Bounds on the magnetization curve of the mixed-spin (3/2, 1) Heisenberg antiferromagnet on the triangular kagome lattice, J = (1, 1/4)

Spins 3/2 (A sites) and 1 (B sites) sit on the infinite triangular kagome lattice (a kagome lattice with a small triangle set into each triangle). Its 2D cell has nine sites (A1 to A3, B1 to B6), and B5(0,−1) is B5 shifted by (0,−1) cells. Each cell's 18 bonds form two symmetry classes:
class 1, J₁ = 1: A1–B1, A1–B3, A1–B5(0,−1), A1–B6(0,−1), A2–B1, A2–B2, A2–B4, A2–B5, A3–B2, A3–B3, A3–B4(−1,0), A3–B6(−1,0) (making a connected net)
class 2, J₂ = 1/4: B1–B2, B1–B3, B2–B3, B4–B5, B4–B6, B5–B6 (making triangles)
H = Σ J Sᵢ·Sⱼ − h Σ Sᶻᵢ counts each bond once, with ħ = 1. Bound the ground-state energy per site e at every h ≥ 0, and the field h* at which all spins become polarized.

Decimal bounds and ranges are rounded outwards (lower ends down, upper ends up). Gaps and the trial energy's size come from the rounded bounds.

Let c₁, c₂ be the mean of ⟨S·S⟩ over each class, and m that of ⟨Sᶻ⟩, which by site letter is m = (1/3)m(A) + (2/3)m(B). Then e = (4/3)c₁ + (1/6)c₂ − hm. A piece with total spin T has Tᶻ ≤ T, so any rising line under its levels, plotted against T, is an operator inequality in Tᶻ. Averaged over the piece's symmetry copies, it holds for these means in any state. S₁, S₂, … are a piece's spins as listed, and a sum of spins shares its letter with its quantum number.

The bond B1–A1 has levels −5/2, −1, 3/2 at T = 1/2, 3/2, 5/2, so c₁ ≥ max[−5/2, (3/2)m(A) + (3/2)m(B) − 13/4, (5/2)m(A) + (5/2)m(B) − 19/4].
The bond B1–B2 has levels −2, −1, 1 at T = 0, 1, 2, so c₂ ≥ max[−2, 2m(B) − 2, 4m(B) − 3].
(a) On the triangle {B1, B2, A2}, T = S₁+S₂+S₃ gives S₁·S₂ + S₁·S₃ + S₂·S₃ = (1/2)T(T+1) − 31/8. Its lowest level for each T is −7/2, −2, 1/2, 4 at T = 1/2, 3/2, 5/2, 7/2, and Tᶻ averages to m(A) + 2m(B). So
  2c₁ + c₂ ≥ max[−7/2, (3/2)m(A) + 3m(B) − 17/4, (5/2)m(A) + 5m(B) − 23/4, (7/2)m(A) + 7m(B) − 33/4].
(b) On the four-arm star {A1, B1, B3, B5(0,−1), B6(0,−1)}, K = S₂+S₃+S₄+S₅ and T = S₁+K give S₁·K = (1/2)T(T+1) − (1/2)K(K+1) − 15/8. Its lowest level for each T is −9/2, −6, −15/2, −4, 1/2, 6 at T = 1/2, 3/2, 5/2, 7/2, 9/2, 11/2, and Tᶻ averages to m(A) + 4m(B). So
  4c₁ ≥ max[−15/2, (7/2)m(A) + 14m(B) − 65/4, (9/2)m(A) + 18m(B) − 79/4, (11/2)m(A) + 22m(B) − 97/4].

Minimizing e under these, with c₁ ≤ 3/2, c₂ ≤ 1, |m(A)| ≤ 3/2 and |m(B)| ≤ 1, gives a broken line:
h | optimal c₁, c₂ | optimal m(A), m(B) | e ≥
0 to 3/4 | −15/8, 1/4 | 4/3, −5/12 | −59/24 − (1/6)h
3/4 to 3 | −15/8, 1 | 5/6, 1/12 | −7/3 − (1/3)h
3 to 5 | −3/2, 1 | 5/6, 1/3 | −11/6 − (1/2)h
5 to 7 | −1/4, 1 | 11/10, 7/10 | −1/6 − (5/6)h
above 7 | 3/2, 1 | 3/2, 1 | 13/6 − (7/6)h
As e is concave in h, and its slope is at least −7/6, only the corners need proof, each by a positive combination of the inequalities:
  h = 0: e = (1/6)(2c₁ + c₂) + c₁ ≥ −7/12 − 15/8 = −59/24
  h = 3/4: e = (1/12)(4c₁ + 2c₂ − 3m(A) − 6m(B)) + c₁ ≥ −17/24 − 15/8 = −31/12
  h = 3: e = (1/2)(−c₂) + (1/3)(4c₁ + 2c₂ − 3m(A) − 6m(B)) ≥ −1/2 − 17/6 = −10/3
  h = 5: e = (1/2)(−c₂) + (1/3)(4c₁ + 2c₂ − 5m(A) − 10m(B)) ≥ −1/2 − 23/6 = −13/3
  h = 7: e = (1/2)(−c₂) + (1/3)(4c₁ + 2c₂ − 7m(A) − 14m(B)) ≥ −1/2 − 11/2 = −6

Trial states give upper bounds. In the cone state the spins have azimuth 0° at A1, 0° at A2, 0° at A3, 180° at B1, 180° at B2, 180° at B3, 180° at B4, 180° at B5, 180° at B6 in every cell, and one polar angle θ. So e ≤ −(11/6) sin²θ + (13/6) cos²θ − (7/6)h cos θ, which is least at cos θ = (7/48)h, up to 1.
State 1 has A1, A2 and A3 down and the rest up: c₁ = −3/2, c₂ = 1 and m = 1/6, so e ≤ −11/6 − (1/6)h.
State 2 has all spins up: c₁ = 3/2, c₂ = 1 and m = 7/6, so e ≤ 13/6 − (7/6)h.

The pieces are added one at a time below. Gaps are relative to 1.833, the size of the trial energy at h = 0. The last column is what the inequalities allow once e is at most the trial energy, before that is rounded.
h | e ≥ from bonds | with (a) | with (b) | e ≤ | gap | m over its saturated value
0 | −3.667 | −2.834 | −2.459 | −1.833 (state 1) | 34% | ≤ 0.43
1 | −3.834 | −3.000 | −2.667 | −2.000 (state 1) | 36% | ≤ 0.50
2 | −4.167 | −3.167 | −3.000 | −2.173 (cone) | 45% | ≤ 0.62
3 | −4.667 | −3.334 | −3.334 | −2.598 (cone) | 40% | 0.04 to 0.73
4 | −5.167 | −3.834 | −3.834 | −3.194 (cone) | 35% | 0.16 to 0.81
5 | −5.667 | −4.334 | −4.334 | −3.960 (cone) | 20% | 0.27 to 0.88
6 | −6.167 | −5.167 | −5.167 | −4.895 (cone) | 15% | 0.48 to 0.95

Above h = 7 the lower bound equals the polarized state's energy, so h* ≤ 7. The cone is lower than that state up to h = 48/7. Small tilts εu, with u = 4, 4, 4, −3, −3, −3, −3, −3, −3 on A1, A2, A3, B1, B2, B3, B4, B5, B6, do better. As Σ(uᵢ − uⱼ)² is 588 and 0 by class, they change a cell's energy by ε²/2 times hΣSᵢuᵢ² − ΣJSᵢSⱼ(uᵢ − uⱼ)² = 126h − 882, which is negative for h < 7. So h* = 7 exactly.